Finite-size gap criteria for a 4-state chain with a matrix-product ground state

On an infinite chain with the states |0⟩, |1⟩, |2⟩, |3⟩, Ω has amplitudes ⋯A(s₁)A(s₂)⋯, where
A(0) = [[0,0,1], [0,0,0], [0,0,0]]
A(1) = [[0,0,0], [0,0,1], [−1,0,0]]
A(2) = [[2,0,0], [0,0,0], [0,0,0]]
A(3) = [[0,2,0], [0,0,2], [0,0,0]]
In H = Σhᵢ, each h projects 2 adjacent sites on the kernel of their density matrix in Ω. Bound the bulk gap Δ.

All bounds are rounded outwards (lower ones down, upper ones up). The percentage width comes from the printed bounds, as does the percentage after “at least”, which is rounded down.

The nonzero entries of A(s₁)A(s₂) give the 2-site states that occur in Ω:
(1,1): −|01⟩ + 4|22⟩
(1,2): 4|23⟩
(1,3): 2|20⟩ + 2|31⟩ + 4|33⟩
(2,1): −|11⟩ − 2|31⟩
(3,1): −2|12⟩
(3,2): −2|13⟩
(3,3): −|10⟩
They span 7 of 16 dimensions. Products of length 3 span all 3×3 matrices and 4 sites have exactly 9 zero-energy states. So on any longer stretch those differ only by their end indices, and Ω is the infinite chain's only one. The range of h is the orthogonal complement, spanned by these orthogonal vectors (squared norms in brackets):
φ₁ = |00⟩ (1); φ₂ = |02⟩ (1); φ₃ = |03⟩ (1); φ₄ = |21⟩ (1); φ₅ = |30⟩ (1); φ₆ = |32⟩ (1)
φ₇ = 4|01⟩ + |22⟩ (17)
φ₈ = 2|20⟩ − |33⟩ (5); φ₉ = 10|11⟩ + |20⟩ − 5|31⟩ + 2|33⟩ (130)

H² is H plus anticommutators, and only those of overlapping terms can be negative. Projectors obey {h₁,h₂} ≥ −c(h₁ + h₂), where c² is the largest eigenvalue x < 1 of h₁h₂. Its distinct blocks with such an x above 0, with the inner products of the unnormalized vectors:
φ₄|1⟩, φ₇|0⟩ against |2⟩φ₈, |2⟩φ₉: [[0,10], [2,1]]; 442x² − 361x + 16 = 0; x = 0.770
φ₂|0⟩, φ₃|1⟩, φ₃|3⟩, φ₇|1⟩ against |2⟩φ₄, |0⟩φ₈, |0⟩φ₉: [[0,2,1], [0,0,−5], [0,−1,2], [1,0,40]]; (221x − 3)(x − 1)² = 0; x = 3/221
φ₆|0⟩, φ₇|2⟩, φ₈|1⟩, φ₈|3⟩, φ₉|1⟩, φ₉|3⟩ against |2⟩φ₃, |2⟩φ₇, |1⟩φ₈, |3⟩φ₈, |1⟩φ₉, |3⟩φ₉: [[0,0,0,2,0,1], [0,1,0,0,0,0], [0,8,0,0,0,5], [2,0,0,1,0,−2], [0,4,0,0,100,−60], [1,0,0,−2,0,4]]; x = 0.840
φ₈|0⟩, φ₉|0⟩ against |2⟩φ₁, |3⟩φ₅: [[2,−1], [1,2]]; (26x − 1)(x − 1) = 0; x = 1/26
So c ≤ 0.917: H² ≥ (1 − 2c)H has coefficient −0.834 and fails.

Finite-size criteria. Let εₘ be the least nonzero level of m consecutive terms. Here ε₅ ≥ 0.0701, so for weights wⱼ the translates of (Σwⱼhⱼ)² sum to at least ε₅(Σwⱼ)²H/5, by Cauchy–Schwarz. That sum counts the products of terms n apart with weight qₙ = Σwⱼwⱼ₊ₙ. Compared with q₁H², it lacks only products of commuting terms, which are ≥ 0, and h² = h bounds its excess.
Knabe's flat weights: w = (1, 1, 1, 1, 1), q = (5, 4, 3, 2, 1), so 4H² + H ≥ (5²/5)·0.0701H, which is empty unless ε₅ > 1/5.
Gosset and Mozgunov's j(m + 1 − j): w = (5, 8, 9, 8, 5), q = (259, 224, 154, 80, 25), so 224H² + 35H ≥ (35²/5)·0.0701H, which is empty unless ε₅ > 1/7.

The transfer map E(X) = ΣA(s)XA(s)ᵀ is [[4,4,1], [0,0,5], [1,0,0]] on X₁₁,X₂₂,X₃₃ and [[0,4,0], [0,0,−1], [0,0,0]] on X₁₂,X₂₃,X₃₁ (likewise transposed). From x⁶(x − 5)(x² + x + 4) = 0 its top eigenvalue is λ = 5, with left eigenvector L = diag(5, 4, 5) and right R = diag(5, 1, 1). The next in modulus is 2.00e^(±0.58πi), so the correlation length is 1.09.

Upper bound. Superpose, with phases zˣ = e^(ikx), the states in which site x has B in place of A, where B(0) = 0, B(1) = 0, B(2) = e₁₁, B(3) = 2e₁₂ in matrix units eᵢⱼ. A term of H feels only the copies with B under it, and each φ with N ≠ 0 contributes:
φ | N = ⟨φ|BA + zAB⟩ | tr(N†LNR)/‖φ‖²
φ₇ | (2+2z)e₁₁ | 200/17 + (200/17) cos k
φ₈ | −2e₁₃ | 4
φ₉ | −e₁₃ | 1/26
The sum 6985/442 + (200/17) cos k, over λ²tr(LR) = 850, is the energy per site: 877/75140 at k = 2π/3. Less their component 7/17 along Ω, copies 0,1,2,3 sites apart overlap by 55/578, −7/1445, −273/7225, 0.00833, and the Fourier sum of all overlaps is the squared norm per site, 0.1513. So Δ ≤ 0.0772. The single mode Σₓe^(ikx)(Oₓ − ⟨O⟩)Ω with O = |3⟩⟨0| and k = 0 gives 5/26. Optimizing B on 1, 2, 3 sites (27, 108, 432 parameters, 1 s) gives Δ ≤ 0.0728, 0.0673, 0.0667 at k = 29π/48.

The lower bounds from each length follow, but no length makes a finite-size criterion positive. A semidefinite program also finds a γ for which H² − γH splits into positive m-term pieces and positive distant products, so Δ ≥ γ.
m | largest matrix | εₘ ≥ | unknowns in the program | γ | seconds
2 | 14 | 0.0832 | 10 | fails (≈ −0.80) | 0.06
3 | 37 | 0.0684 | 134 | 0.0473 | 0.5
4 | 112 | 0.0708 | 1749 | 0.0602 | 4
5 | 402 | 0.0701 | – | not run | 0.4

So 0.0602 ≤ Δ ≤ 0.0667, a width of 9.7% of the upper bound. The level ε₅ exceeds Δ by at least 5.0%.

Multiplying A(2) by t and rebuilding h gives these brackets, from γ on 4 terms and B on 2 sites:
t | correlation length | Δ
1/3 | 6.66 | 0 to 0.000792
1/2 | 3.84 | 0 to 0.00585
1 | 1.09 | 0.0602 to 0.0673
2 | 0.374 | 0.102 to 0.103
3 | 0.258 | 0.103 to 0.104